Temple and Schur bounds for Cu₄ as a centred triangle

All 4 sites are Cu²⁺ (s = 1/2). H = Σ J Sᵢ·Sⱼ over 6 bonds (model values, cm⁻¹):
J = 60 on 1–2, 1–4
J = 30 on 2–4, 3–4
J = 10 on 1–3, 2–3
Bound E(S), the lowest energy of total spin S, and find the ground state's spin.

Bounds are rounded outwards (lower ones down, upper ones up), and the squared elements w and the terms of Schur's sum are rounded up. Errors and differences come from the printed numbers.

With S(…) summing spins, H is H₀ = 30 S₂·S₄ + 60 S₁·S(2,4) + 10 S(1,2,4)·S₃ plus V = 20 S₃·S₄. If S(2,4) and S(1,2,4) have spins a and b, H₀ has Kambe's levels ε = −15 a(a+1) + 25 b(b+1) + 5 S(S+1) − 48.75. Also 20 S₃·S₄ ≥ −20×(1/2)×(1/2 + 1) = −15.

By Weyl, a sector's nth level is at least its nth ε − 15; ρ is this bound for n = 2. Its first Kambe state has ⟨H⟩ = η ≥ E, where each bond of V adds J × projection factors × the dot product of the groups it joins. V's squared elements w to other states follow from 6j symbols, and only nonzero ones are listed. Temple gives E ≥ η − Σw/(ρ − η) if η < ρ. The Schur complement gives E ≥ L if L < ρ and Σ w/(ε − 15 − L) ≤ η − L.

S = 1, 3 multiplets: (a, b) = (1, 1/2) at ε = −50, (0, 1/2) at −20, (1, 3/2) at 25.
  η = −50 + 20×(2/3)×(1/4) = −140/3, between −46.6667 and −46.6666, and ρ = −35.
  To (0, 1/2) at −20: w = 20²×1/48 < 8.334
  To (1, 3/2) at 25: w = 20²×1/18 < 22.23
  Temple: E ≥ −46.6667 − 30.564/11.6666 ≥ −49.287.
  Schur: L = −47.708 works, as 8.334/12.708 + 22.23/57.708 ≤ 0.6559 + 0.3853 = 1.0412 ≤ 1.0413.

S = 0, 2 multiplets: (a, b) = (1, 1/2) at ε = −60, (0, 1/2) at −30.
  η = −60 + 20×(2/3)×(−3/4) = −70, and ρ = −45.
  To (0, 1/2) at −30: w = 20²×3/16 = 75
  Temple: E ≥ −70 − 75/25 ≥ −73.000.
  Schur: L = −72.707 works, as 75/27.707 ≤ 2.7069 ≤ 2.707.

Diagonalization certifies −47.4731 ≤ E(1) ≤ −47.4730. Errors from that upper end, relative to η − E ≈ −46.6666 + 47.473 = 0.8064, with Schur and Ritz keeping the lowest Kambe states exactly:
  Weyl: ≥ −65 (2173%)
  Temple: ≥ −49.287 (225%)
  1 state: ≥ −47.708 (29%), ≤ −46.6666 (100%)
  2 states: ≥ −47.533 (7.4%), ≤ −46.975 (62%)
Second-order perturbation theory, −46.6666 − 8.334/30 − 22.23/75 ≈ −47.241, is too high by 29% of η − E.

For other spins Weyl gives E(2) ≥ 30 from (1, 3/2). So S = 0 is lowest, by between −47.4731 + 70 = 22.5269 and −47.473 + 72.707 = 25.234 cm⁻¹.